How small can Cm⁸⁺ be?

The curium ion Cm⁸⁺ has 88 electrons and a fixed nucleus, with H = Σᵢ(−½∇ᵢ² − 96/rᵢ) + W (continuum, nonrelativistic, atomic units), where W sums 1/rᵢⱼ over 3828 pairs. What do bounds on energies prove about ⟨Σrᵢ⟩, ⟨Σrᵢ²⟩ and ⟨Σ1/rᵢ²⟩ in an exact ground state, of energy E?

Bounds are rounded outwards (lower ones down, upper ones up), as are the two percentages that pin ⟨Σ1/rᵢ²⟩. The gap and percentages come from the printed numbers.

The Hartree–Fock determinant [Xe] 4f¹⁴ 5d¹⁰ 5f⁵ 6s² 6p³ ⁹H gives E ≤ −28377. So for an observable A and any number t, a lower bound L on H + tA gives, in the ground state, t⟨A⟩ ≥ L − E ≥ L + 28377. Smearing the 88 electrons to Gaussians of width s lowers their repulsion, and their difference from a screening charge (charges q shaped like exp(−r²/a²)) has a positive Coulomb energy. Dropping that square gives Onsager's inequality W ≥ Σᵢu(rᵢ) − D, with u(r) = maxₛ[Σq erf(r/√(a² + s²))/r − 1/(√(2π)s)] and D = ΣΣqq′/√(π(a² + a′²)). That leaves independent electrons, whose lowest levels we add up. At t = 0, (q, a) = (3.5, 0.021), (14.1, 0.077), (35.5, 0.23), (34.4, 0.69) gives D ≤ 10646.02 (the unrounded sum of self-energies near 233, 1030, 2186, 684 and cross terms near 698, 607, 197, 2329, 788, 1895). At a few radii, with one term for each Gaussian and the smeared electron's self-energy last, adding the terms as rounded:

r | best s | u(r) | screened charge 96 − ru
0.01 | 0.011 | 157 + 203 + 174 + 56 − 36 = 554 | 90.5
0.03 | 0.016 | 104 + 193 + 173 + 56 − 25 = 501 | 81.0
0.1 | 0.035 | 35.0 + 127.7 + 162.1 + 55.8 − 11.4 = 369.2 | 59.1
0.3 | 0.082 | 11.7 + 47.0 + 108.6 + 52.6 − 4.9 = 215.0 | 31.5
1 | 0.29 | 3.50 + 14.10 + 35.50 + 32.38 − 1.38 = 84.10 | 11.9
3 | 1.2 | 1.17 + 4.70 + 11.83 + 11.44 − 0.33 = 28.81 | 9.6

Lower bounds on the filled levels of −½∇² − 96/r + u are 1s² −4068.92, 2s² −720.61, 2p⁶ −700.39, 3s² −188.91, 3p⁶ −178.44, 3d¹⁰ −158.36, 4s² −52.57, 4p⁶ −47.56, 4d¹⁰ −38.04, 4f¹⁴ −24.72, 5s² −14.88, 5p⁶ −12.84, 5d¹⁰ −9.17, 6s² −5.38, 5f⁸ −4.78, so E ≥ −18177.94 − 10646.02 ≥ −28824. That gap, 447 or 1.6% of the upper bound's size, gets divided by t, so t can't be small, while a large t distorts the atom.

The virial theorem puts the kinetic energy at T ≤ 28824. Hardy's inequality gives ⟨Σ1/rᵢ²⟩ ≤ 8T ≤ 230592. Filling oscillator shells, 2 × 1.5 + 6 × 2.5 + 12 × 3.5 + 20 × 4.5 + 30 × 5.5 + 18 × 6.5 = 432, gives ⟨Σrᵢ²⟩ ≥ 432²/2T ≥ 3.2. Filling hydrogenic ones gives ⟨Σ1/rᵢ⟩ ≤ 2√((2/2 + 8/8 + 18/18 + 32/32 + 28/50)T) ≤ 726, so ⟨Σrᵢ⟩ ≥ 88²/726 ≥ 10.6. Adding tA to the one-electron potential, and refitting the screening, gives, around the best t:

A | t | L | ⟨A⟩
Σ1/rᵢ² | −0.015 | −29615 | ≤ 82534
Σ1/rᵢ² | −0.03 | −30527 | ≤ 71667
Σ1/rᵢ² | −0.07 | −33963 | ≤ 79800
Σ1/rᵢ² | 0.03 | −27506 | ≥ 29033
Σ1/rᵢ² | 0.07 | −26114 | ≥ 32328
Σ1/rᵢ² | 0.15 | −24059 | ≥ 28786
Σrᵢ | 70 | −26653 | ≥ 24.6
Σrᵢ | 150 | −24519 | ≥ 25.7
Σrᵢ | 300 | −20949 | ≥ 24.7
Σrᵢ² | 70 | −27698 | ≥ 9.7
Σrᵢ² | 150 | −26769 | ≥ 10.7
Σrᵢ² | 300 | −25375 | ≥ 10.0

With the term 150r², (q, a) = (2.3, 0.017), (9, 0.055), (24.5, 0.15), (52.1, 0.37) gives D ≤ 13006.20 and, per electron, the lower bounds 1s² −4020.46, 2s² −675.36, 2p⁶ −654.56, 3s² −147.32, 3p⁶ −136.65, 3d¹⁰ −116.08, 4s² −8.90, 4p⁶ −3.93, 4d¹⁰ 5.37, 4f¹⁴ 17.78, 5s² 49.11, 5p⁶ 51.59, 5d¹⁰ 55.89, 5f¹⁰ 60.41, so H + tA ≥ −13762.34 − 13006.20 ≥ −26769. Hence ⟨Σrᵢ²⟩ ≥ (−26769 + 28377)/150 ≥ 10.7. Compared with t = 0, this filling has 2 more in 5f, with 2 fewer in 6s.

With the term 150r, (q, a) = (2.6, 0.018), (8.8, 0.057), (26.9, 0.15), (49.9, 0.38) gives D ≤ 13231.19 and, per electron, the lower bounds 1s² −4009.98, 2s² −659.67, 2p⁶ −639.93, 3s² −123.66, 3p⁶ −113.63, 3d¹⁰ −94.53, 4s² 23.09, 4p⁶ 27.82, 4d¹⁰ 36.56, 4f¹⁴ 48.01, 5s² 83.09, 5p⁶ 85.45, 5d¹⁰ 89.55, 5f¹⁰ 94.11, so H + tA ≥ −11286.96 − 13231.19 ≥ −24519. Hence ⟨Σrᵢ⟩ ≥ (−24519 + 28377)/150 ≥ 25.7.

The term −0.03/r² lowers the effective l of s states to √(¼ − 0.06) − ½ = −0.064. Then (q, a) = (3.3, 0.019), (14.1, 0.073), (36, 0.23), (33.8, 0.68) gives D ≤ 10767.85 and, per electron, the lower bounds 1s² −4705.01, 2s² −786.46, 2p⁶ −716.46, 3s² −203.88, 3p⁶ −181.86, 3d¹⁰ −159.50, 4s² −56.45, 4p⁶ −48.25, 4d¹⁰ −38.11, 4f¹⁴ −24.62, 5s² −16.03, 5p⁶ −13.11, 5d¹⁰ −9.30, 6s² −5.79, 5f⁸ −4.92, so H + tA ≥ −19758.46 − 10767.85 ≥ −30527. Hence ⟨Σ1/rᵢ²⟩ ≤ (−30527 + 28377)/(−0.03) ≤ 71667.

For comparison, per electron in the determinant's (not canonical) orbitals:

subshell | ⟨1/r²⟩ | ⟨r⟩ | ⟨r²⟩
1s | 18254 | 0.0157 | 0.000331
2s | 2078 | 0.0658 | 0.00506
2p | 695 | 0.0554 | 0.00371
3s | 491 | 0.163 | 0.0303
3p | 165 | 0.154 | 0.0276
3d | 96.8 | 0.134 | 0.0208
4s | 136 | 0.345 | 0.134
4p | 45.5 | 0.344 | 0.134
4d | 25.8 | 0.338 | 0.131
4f | 16.0 | 0.322 | 0.120
5s | 36.5 | 0.701 | 0.547
5p | 11.9 | 0.728 | 0.592
5d | 6.06 | 0.795 | 0.714
5f | 2.73 | 0.996 | 1.14
6s | 8.36 | 1.45 | 2.34
6p | 2.74 | 1.54 | 2.64
sum over all 88 | 49045 | 39.9 | 34.6

So ⟨Σ1/rᵢ²⟩, of which 1s supplies 74%, is pinned between 65% and 147% of the determinant's value. The bound on ⟨Σrᵢ⟩ reaches 64% (from T alone, 27%), and that on ⟨Σrᵢ²⟩, of which 6p supplies 23%, reaches 31% (from T alone, 9.2%). Neither gets an upper bound, since for t < 0 the energy is unbounded below.